Quantum Max Cut on a graph with 7 vertices and 11 edges

On 7 qubits, hᵢⱼ = (1 − SWAPᵢⱼ)/2 projects on a singlet. Bound the top eigenvalue λ of Σ hᵢⱼ over the 11 edges 1–2, 1–7, 2–3, 2–5, 2–7, 3–4, 3–6, 4–5, 5–6, 5–7, 6–7.

Bounds are rounded outwards (lower ones down, upper ones up). Percentages come from the printed bounds, and the share of λ that the matching achieves is rounded down.

Any state's score bounds λ from below. A maximum cut, {1,3,5,7} | {2,4,6}, misses 1–7, 5–7, and scores 9/2 as a product state. Singlets on the matching 1–7, 3–6, 4–5 leave 1/4 on the other edges, and score 3 + 8/4 = 5.

From above, a star of d edges has Σh ≤ (d+1)/2, so the positive parts of 2⟨h⟩ − 1 form a fractional matching. Its dual, yᵢ + yⱼ ≥ 1 with y = 1/2 on every vertex, gives λ ≤ (11 + 3.5)/2 = 7.25.

Squares of Hermitian operators are nonnegative, and expand by h² = h and {hᵢⱼ, hᵢₖ} = (hᵢⱼ + hᵢₖ − hⱼₖ)/2.
  (2 − (h₂₃ + h₃₄ + h₃₆))² = 4 − 2(h₂₃ + h₃₄ + h₃₆) − 0.5(h₂₄ + h₂₆ + h₄₆), weight 3
  (3 − 2(h₂₅ + h₄₅))² = 9 − 6(h₂₅ + h₄₅) − 2h₂₄, weight 1
  (3 − 2(h₁₂ + h₁₇ + h₂₇))² = 9 − 6(h₁₂ + h₁₇ + h₂₇), weight 1
  (3 − 2(h₅₆ + h₅₇ + h₆₇))² = 9 − 6(h₅₆ + h₅₇ + h₆₇), weight 1
The weighted sum is ≥ 0, with constant 3×4 + 9 + 9 + 9 = 39. Dropping non-edges, each coefficient of −h should reach 6:
  1–2: 6
  1–7: 6
  2–3: 3×2 = 6
  2–5: 6
  2–7: 6
  3–4: 3×2 = 6
  3–6: 3×2 = 6
  4–5: 6
  5–6: 6
  5–7: 6
  6–7: 6
So λ ≤ 39/6 = 6.5.

Diagonalization certifies 6.12144 ≤ λ ≤ 6.12145. Measured from the lower end, the stars are 18% off and these squares 6.2%. At level k of a hierarchy, a semidefinite program finds the best sum of squares of degree-k polynomials in Paulis or swaps:
  Pauli level 1 (21 moments): λ ≤ 8.5751, 40% off
  swap level 1 (126 moments): λ ≤ 6.1952, 1.2% off
  Pauli level 2 (126 moments): λ ≤ 6.1502, 0.47% off
  swap level 2 (231 moments, 2 s): λ ≤ 6.12145, <0.001% off

Uncertified ⟨h⟩ at swap level 1 (in brackets, the top eigenstate): 0.41 (0.25) on 1–2, 0.70 (0.81) on 1–7, 0.65 (0.68) on 2–3, 0.66 (0.68) on 2–5, 0.35 (0.37) on 2–7, 0.71 (0.70) on 3–4, 0.60 (0.60) on 3–6, 0.73 (0.69) on 4–5, 0.50 (0.54) on 5–6, 0.26 (0.27) on 5–7, 0.63 (0.53) on 6–7. The relaxation puts 7.642 on the 21 pairs within {1…7}, where a total spin ≥ 1/2 allows (7 − 1)(7 + 3)/8 = 7.5. That constraint alone gives 6.1557, closing 54% of the gap.

Total spin 7/2 scores 0. For each lower total spin S, the top eigenvalue, and its bound from swap level 1 with ⟨hS²⟩ = S(S+1)⟨h⟩ imposed:
  S = 5/2, irrep [6,1], dimension 7 − 1 = 6: 2.993; bound 2.994
  S = 3/2, irrep [5,2], dimension 21 − 7 = 14: 4.957; bound 5.005
  S = 1/2, irrep [4,3], dimension 35 − 21 = 14: 6.121; bound 6.151
Only S = 1/2 has a bound reaching λ.

By the printed squares alone, the matching achieves 5/6.5 ≥ 76.9% of λ.